Using the spin of an open shell in a 2-RDM bound: 7 electrons in 6 orbitals of Sc(CO)₂ with its C4–O5 bond stretched to 1.55 Å

Sc(CO)₂, linear at the metal, with its C4–O5 bond stretched from 1.15 to 1.55 Å. It lies along z. We keep 7 electrons in 6 atom-centred combinations of ROHF/def2-SVP orbitals of the doublet, and freeze the other 42. They are 1 = s(O5), 2 = py(O5), 3 = px(C4), 4 = px(O5), 5 = py(C4), 6 = dxz(Sc).

H = Σ h_pq E_pq + ½ Σ (pq|rs)(E_pq E_rs − δ_qr E_ps), where E_pq = a_p†a_q + b_p†b_q, and a and b annihilate up and down electrons. Our bounds are for this finite model, defined by these rounded integrals, with h_pq = h_qp, (pq|rs) = (qp|rs) = (rs|pq) and all others zero. All energies are in millihartree.
h11 = −4435, h22 = −3897, h33 = −2262, h44 = −3907, h55 = −2106, h66 = −1039, h25 = −129, h34 = −13, h36 = 84, h46 = −8
(11|11) = 843, (11|22) = 734, (11|33) = 280, (11|44) = 737, (11|55) = 250, (11|66) = 141, (22|22) = 766, (22|33) = 306, (22|44) = 693, (22|55) = 277, (22|66) = 151, (33|33) = 609, (33|44) = 313, (33|55) = 492, (33|66) = 254, (44|44) = 774, (44|55) = 274, (44|66) = 150, (55|55) = 501, (55|66) = 275, (66|66) = 578
(12|12) = 133, (13|13) = 1, (14|14) = 133, (15|15) = 1, (23|23) = 1, (24|24) = 38, (25|25) = 3, (34|34) = 4, (35|35) = 26, (36|36) = 4, (56|56) = 2
(11|25) = 8, (11|34) = −20, (22|25) = 13, (22|34) = −14, (33|25) = 2, (33|34) = −14, (33|36) = 2, (33|46) = −1, (44|25) = 12, (44|34) = −16, (55|25) = −1, (55|34) = −11, (55|46) = −1, (66|25) = −12, (66|34) = −5, (66|36) = 18, (66|46) = 1
(12|15) = −2, (13|14) = −8, (23|24) = −1, (24|35) = 2, (24|45) = 1, (25|34) = 2, (26|56) = −1, (35|45) = −1, (35|56) = −1

How cheaply can we narrow the window on the energy E of the lowest doublet, and how much comes from its spin alone? The variational 2-RDM (two-electron reduced density matrix) lower bound, or bootstrap, is a semidefinite program. Its unknowns are the one- and two-body moments (expectation values), and it minimizes ⟨H⟩ under conditions that the true state meets. The moments that it finds, the minimizer, need not be those of any state. They can be taken real, and averaged over spin rotations and the changes of orbitals' signs that leave H unchanged. For an open shell, averaging over rotations makes the program smaller but the bound weaker. We start with the sum rules ⟨N⟩ = 7, ⟨E_pq N⟩ = 7⟨E_pq⟩ and ⟨S²⟩ = ¾, and with ⟨O†O⟩ ≥ 0 for every O that removes two electrons (the P condition), adds two (Q) or moves one (G). Our plan from the start is to take the state with Sz = S in place of the average over rotations. In the first step we compare that with some cheap conditions, and then we set a target for the gap. At each later step we try further conditions, going on to larger ones, up to a limit, if none gains much. We shortlist them by their results, and from that list keep the cheapest that meets the target, or else the cheapest that gains at least two thirds as much as the best.

For orbital 1, say, α1 = a1†a1, β1 = b1†b1, α1′ = 1 − α1, n1 = E11, m1 = 2 − n1, q1 = n1 − 1, S1 is its spin, and z1 and s1 project on zero and single occupation. A configuration lists the number of electrons in each orbital. The upper bound comes from a trial state, here the lowest doublet eigenvector, at −14832.908. Its main configurations, with their weights rounded down, are 221110 57.7%, 220210 21.4%, 210220 12.6%, 211120 3.5%, 220111 2.3%, 222010 1.9%. Numbers are computed in floating point unless they are called proved. Proved bounds are rounded outwards. Unproved energies and gains can be off by 1 in their last digit, as we round them so that they add up. Working uses the printed numbers, an expectation value given without working uses the unrounded moments, and a 0 may be a small number rounded.

Step 1. P, Q and G give −14836.292, which leaves a gap of 3.384. We show a few of the moments, rounded, in units of 10⁻⁴. We mostly pick ones that differ a lot from the trial state's, or that a test below depends on.
moment | meaning | trial state | minimizer
q5 | excess electrons in py(C4) | 1618 | 1244
s4 | px(O5) singly occupied | 6375 | 6290
s5 | py(C4) singly occupied | 8354 | 8580
S3·S5 | spin correlation of px(C4) and py(C4) | 659 | 1198
S4·S5 | spin correlation of px(O5) and py(C4) | −820 | −1610
E52 | an electron from py(O5) to py(C4) | 3144 | 3293
E63 | an electron from px(C4) to dxz(Sc) | −1293 | −1450
Against the trial state, the minimizer changes the terms of H that move no electrons by −2.71. Among the others, it saves most on moving an electron from px(C4) to dxz(Sc) (−2.72), then an electron from py(O5) to py(C4) (−2.40).

To find the numbered tests, we scan thousands of simple inequalities and equations at the minimizer, and pick a few that it breaks, favouring short ones with a large estimated gain.

(1) X = m2 − q5, or 3 less the electrons in py(O5) and py(C4), takes integer values, so X² ≥ X.
⟨X⟩ = ⟨m2 − q5⟩ = 1865 − 1244 = 621
⟨X²⟩ = ⟨1 + m2 + 2 z2 − s5 − 2 m2q5⟩ = 10000 + 1865 + 2(7) − 8580 − 2(1535) = 229
⟨½X(X − 1)⟩ = ½(229) − ½(621) = −196, which is impossible. The trial state gives 13.9.

Erdahl's T2 condition is ⟨O†O + OO†⟩ ≥ 0 for any sum O of products of a creator followed by two annihilators. The three-body terms cancel.
(2) This tests the spins and occupations of px(C4), px(O5) and py(C4) with the T2 operators u = b4†a4a5, v = b3†a3a5 and w = b6†a5a6, writing (u,v) for ⟨u†v + vu†⟩.
(u,u) = ⟨α4β4′α5 + α4′β4α5′⟩ = ⟨β4 − α4β4 + α4α5 − β4α5⟩ = 6662 − 3517 + 3396 − 4469 = 2072
(v,v) = ⟨α3β3′α5 + α3′β3α5′⟩ = ⟨β3 − α3β3 + α3α5 − β3α5⟩ = 3494 − 267 + 2196 − 1397 = 4026
(w,w) = ⟨α5α6β6′ + α5′α6′β6⟩ = ⟨β6 + α5α6 − α5β6 − α6β6⟩ = 157 + 99 − 56 − 0 = 200
(u,v) = ⟨−a3†b4†b3a4⟩ = −2883
(u,w) = ⟨a4†b6†b4a6⟩ = 119
(v,w) = ⟨a3†b6†b3a6⟩ = 11
For O = 7u + 5v − 4w, (O,O) = 49(2072) + 25(4026) + 16(200) + 70(−2883) − 56(119) − 40(11) = −3536, which is impossible. The trial state gives 3909. Mixing in 3536/7445 ≈ 47% of the trial state would repair it, so alone it can close at most that much of the gap.

Braces limit O to some orbitals. Three sets in braces give the orbitals for each of O's three factors. Doublet or quartet limits O to that spin.
A condition's cost is its number of Lagrange multipliers: one for an equation or inequality, and r(r + 1)/2 for each spin block with r rows, which makes 2034 for P, Q and G. Its least eigenvalue is that of its matrix at the current minimizer, in the moments' units, with a row for each distinct product of operators. Its gain is the rise in the bound when we add it and solve again.
Instead of averaging over rotations, we can take the member |ψ⟩ of the multiplet with Sz = S. Its up and down moments are then separate unknowns, the sum rules say that N↑ − 4, N↓ − 3 and S₊ = Σ a_p†b_p annihilate it, and each block has one change in Sz instead of one spin.
To search for good orbitals for a type of condition, we estimate the gains of many choices, solve with up to three of the most promising, and list the best. Other candidates may just take the orbitals of a numbered test. In all we solve with 12 conditions, and list 8.
condition | cost | least eigenvalue | gain
(1) alone | 1 | – | 0.520
(2) alone | 1 | – | 0.147
(2) with any coefficients | 6 | −40 | 0.148
(1) for every choice of orbitals | 15 | – | 0.520
T2 on {1,5} | 39 | −0.67 | 0.001
T2 on {3,4,6}†{2,5}{2,5} | 84 | −153 | 0.480
doublet T2 on {2,3,4,6}†{2,5}{2,4,5} | 528 | −163 | 0.552
P, Q and G for Sz = S | 5772 | – | 3.230
Taking Sz = S gains most in this table, but we put a low cap on the others' cost. Adding all of T1 instead, as defined below, would gain 2.612 at a cost of 2695. As planned, we take Sz = S from now on, and the gap falls to 0.154. We set a target of 0.015.

Step 2. The unit is now 10⁻⁵.
moment | meaning | trial state | minimizer
m2 | holes in py(O5) | 16461 | 16580
s5 | py(C4) singly occupied | 83540 | 83413
α2 − β2 | spin density of py(O5) | 16453 | 16563
α5 − β5 | spin density of py(C4) | 81810 | 81685
E52 | an electron from py(O5) to py(C4) | 31437 | 31528

(3) In a doublet, the spins of px(O5) and dxz(Sc) are correlated equally along every axis, since S4·S6 − 3 S4z S6z has spin 2, which can't couple ½ to ½.
⟨S4·S6 − 3 S4z S6z⟩ = ⟨−½ α4α6 + ½ β4α6 + ½ α4β6 − a4†b6†b4a6 − ½ β4β6⟩ = −½(71) + ½(1463) + ½(995) − 1194 − ½(8) = −4.5, which is impossible.

T1 is like T2, but for products of three annihilators. We can ask that a few orbitals have a positive reduced density matrix, with only the electron numbers and spins that the other orbitals can complete. Its higher moments are new unknowns, shared with any other condition on those orbitals. Spin-resolved P, Q and G count only the part of O|ψ⟩ whose spin equals its Sz = M ≥ 0. With O′ = [S₊, O] and O″ = [S₊, O′], its squared norm is ⟨O†O⟩ − ⟨O′†O′⟩/(2M + 2) + ⟨O″†O″⟩/(2(2M + 2)(2M + 3)). The quadrupole sum rules say that all two-body operators of spin 2 have zero expectation in a doublet.
We solve with 13 conditions, and list 9.
condition | cost | least eigenvalue | gain
density matrix of {1,5} | 26 | – | 0.001
T1 on {2,4,5} | 92 | −6.5 | 0.003
T2 on {1,6} | 116 | −0.02 | 0.000
quadrupole sum rules | 120 | – | 0.009
T2 on {4}†{2,5}{3,4,6} | 384 | −51 | 0.044
T1 on {2,5}{3,4}{3,4,6} | 548 | −65 | 0.063
spin-resolved Q | 786 | −0.48 | 0.001
spin-resolved P | 786 | −12 | 0.002
spin-resolved G | 3294 | −44 | 0.013
We keep T2 on {4}†{2,5}{3,4,6}, and the gap falls to 0.110.

Step 3.
moment | meaning | trial state | minimizer
m2 | holes in py(O5) | 16461 | 16647
α3 − β3 | spin density of px(C4) | 10576 | 10689
α5 − β5 | spin density of py(C4) | 81810 | 81593
S2·S5 | spin correlation of py(O5) and py(C4) | 0 | −89
E52 | an electron from py(O5) to py(C4) | 31437 | 31570

(4) In a doublet, the spins of py(O5) and px(O5) are correlated equally along every axis, since 3 S2z S4z − S2·S4 has spin 2, which can't couple ½ to ½.
⟨3 S2z S4z − S2·S4⟩ = ⟨−½ α2′α4 + ½ β2′α4 + ½ α2′β4 + a2†b4†b2a4 − ½ β2′β4⟩ = −½(82) + ½(14587) + ½(77) + 74 − ½(14787) = −28.5, which is impossible.

We solve with 12 conditions, and list 9.
condition | cost | least eigenvalue | gain
T1 on {1,2,3} | 92 | 2129 | 0.000
T2 on {1,6} | 116 | −0.06 | 0.000
T1 on {2,5}{2,5}{3,4} | 116 | −21 | 0.016
quadrupole sum rules | 120 | – | 0.017
density matrix of {1,2,5} | 218 | – | 0.007
T1 on {2,5}{3,4}{3,4,6} | 548 | −55 | 0.025
spin-resolved P | 786 | −11 | 0.001
spin-resolved Q | 786 | −0.87 | 0.001
spin-resolved G | 3294 | −44 | 0.023
The last addition has raised the gain of the quadrupole sum rules from 0.009 to 0.017. We keep the quadrupole sum rules, and the gap falls to 0.093.

Step 4.
moment | meaning | trial state | minimizer
m2q5 | holes in py(O5) times excess electrons in py(C4) | 16183 | 16220
α3 − β3 | spin density of px(C4) | 10576 | 10686
α5 − β5 | spin density of py(C4) | 81810 | 81611
S2·S5 | spin correlation of py(O5) and py(C4) | 0 | −91
E52 | an electron from py(O5) to py(C4) | 31437 | 31564
Against the trial state, the minimizer changes the terms of H that move no electrons by +0.221. Among the others, it saves most on moving an electron from py(O5) to py(C4) (−0.198), then an electron from px(C4) to dxz(Sc) (−0.115).

(5) This tests the amplitude for moving two electrons from py(O5) and py(C4) to px(C4) and px(O5) with the T1 operators u = b2a5b5, v = a2b2b5, w = b2b4a6 and x = a3b4b5.
(u,u) = ⟨β2α5β5 + β2′α5′β5′⟩ = ⟨β2′ − β2′α5 − β2′β5 + α5β5⟩ = 138
(v,v) = ⟨α2β2β5 + α2′β2′β5′⟩ = ⟨β5 + α2′β2′ − α2′β5 − β2′β5⟩ = 868
(w,w) = ⟨β2β4α6 + β2′β4′α6′⟩ = ⟨β2′ − β2′β4 − β2′α6 + β4α6⟩ = 3197
(x,x) = ⟨α3β4β5 + α3′β4′β5′⟩ = ⟨1 − α3 − β4 − β5 + α3β4 + α3β5 + β4β5⟩ = 26485
(u,v) = ⟨a5†a2β2′ − a5†a2β5⟩ = −70
(u,w) = ⟨−a6†b4†b5a5⟩ = 130
(u,x) = ⟨−a3†b4†b2a5⟩ = −1815
(v,w) = ⟨a6†b4†b5a2⟩ = 13
(v,x) = ⟨a3†b4†b2a2⟩ = 119
(w,x) = ⟨−a6†b2†b5a3⟩ = 1665
For O = 14u + v − w + x, (O,O) = 196(138) + 868 + 3197 + 26485 + 28(−70) − 28(130) + 28(−1815) − 2(13) + 2(119) − 2(1665) = −1940, which is impossible. The trial state gives 152.

We solve with 18 conditions, and list 12.
condition | cost | least eigenvalue | gain
(5) alone | 1 | – | 0.002
(5) with any coefficients | 10 | −9.7 | 0.002
T1 on {2,4,5} | 92 | −5.0 | 0.000
T2 on {1,6} | 116 | −0.02 | 0.000
density matrix of {1,2,5} | 218 | – | 0.008
T1 on {5}{2,3,4,6}{2,3,4,6} | 548 | −23 | 0.020
T1 on {3,4,5,6} | 620 | −21 | 0.015
T2 on {2,5}†{2,5}{3,4} | 672 | −9.3 | 0.003
spin-resolved Q | 786 | −0.41 | 0.001
spin-resolved P | 786 | −16 | 0.004
T1 on {3,6}{2,5,6}{3,4,5} | 1350 | −22 | 0.030
spin-resolved G | 3294 | −24 | 0.019
We keep T1 on {5}{2,3,4,6}{2,3,4,6}, and the gap falls to 0.073.

Step 5.
moment | meaning | trial state | minimizer
m2 | holes in py(O5) | 16461 | 16601
α3 − β3 | spin density of px(C4) | 10576 | 10666
α5 − β5 | spin density of py(C4) | 81810 | 81623
S2·S5 | spin correlation of py(O5) and py(C4) | 0 | −81
E52 | an electron from py(O5) to py(C4) | 31437 | 31543

We solve with 13 conditions, and list 8.
condition | cost | least eigenvalue | gain
density matrix of {1,2,5} | 218 | – | 0.008
T1 on {2,3,5,6} | 620 | −20 | 0.020
T2 on {2,5}†{2,5}{3,4} | 672 | −16 | 0.016
spin-resolved P | 786 | −12 | 0.004
spin-resolved Q | 786 | −1.1 | 0.002
T1 on {2,5}{2,3,6}{3,4,5} | 1350 | −22 | 0.038
T2 on {2,4,5} | 1422 | −5.3 | 0.001
spin-resolved G | 3294 | −28 | 0.026
The last addition has raised the gain of T2 on {2,5}†{2,5}{3,4} from 0.003 to 0.016. We keep T1 on {2,5}{2,3,6}{3,4,5}, and the gap falls to 0.035.

Step 6.
moment | meaning | trial state | minimizer
m2 | holes in py(O5) | 16461 | 16534
α3 − β3 | spin density of px(C4) | 10576 | 10616
α5 − β5 | spin density of py(C4) | 81810 | 81718
S2·S5 | spin correlation of py(O5) and py(C4) | 0 | −39
E52 | an electron from py(O5) to py(C4) | 31437 | 31494

We solve with 17 conditions, and list 11.
condition | cost | least eigenvalue | gain
T1 on {3,4,6} | 92 | −0.18 | 0.000
T2 on {1,4} | 116 | −0.12 | 0.000
density matrix of {3,4,6} | 218 | – | 0.005
T2 on {2,5}†{2,5}{3,4} | 672 | −1.4 | 0.000
spin-resolved P | 786 | −10 | 0.002
spin-resolved Q | 786 | −1.1 | 0.001
density matrices of {1,3,4}, {1,3,5}, {1,3,6} and {3,4,6} | 872 | – | 0.006
T1 on {3,5}{2,3,6}{3,4,5,6} | 1422 | −8.7 | 0.007
T2 on {2,4,5}†{2,5}{3,4,5} | 2592 | −1.5 | 0.000
T1 on {2,3,4,5,6} | 2660 | −10 | 0.013
spin-resolved G | 3294 | −20 | 0.008
The last addition has cut the gain of T2 on {2,5}†{2,5}{3,4} from 0.016 to 0.000. We keep T1 on {2,3,4,5,6}, and the gap falls to 0.022.

We stop here, as the bound is within 0.03 of the exact energy.

T2′ extends T2 by letting each of its two squares add its own single annihilators, on any of the same orbitals, to O.
The bound falls short of the target. All three spin-resolved conditions and the quadrupole sum rules, in place of our additions, would leave 0.133. Leaving out each addition in turn would lose 0.002, 0.007, 0.000, 0.000 and 0.013. For comparison, P, Q and G for Sz = S would leave 0.019 with all of T1 at a cost of 8610, or 0.000 with all of T2′ at a cost of 109632.

For the conditions that we kept, the Lagrange multipliers write H as a constant plus terms with nonnegative expectation values (a sum-of-squares certificate, too long to print). Rounding them and the trial state, checking in exact arithmetic and rounding the result outwards proves −14832.931 ≤ E ≤ −14832.907.
Evaluating the certificate in the trial state shows where the remaining gap is, rounded so as to add up: 0.002 in Q, 0.012 in G, 0.001 in T2 on {4}†{2,5}{3,4,6} and 0.007 in T1 on {2,3,4,5,6}. The other conditions have under 0.001 each.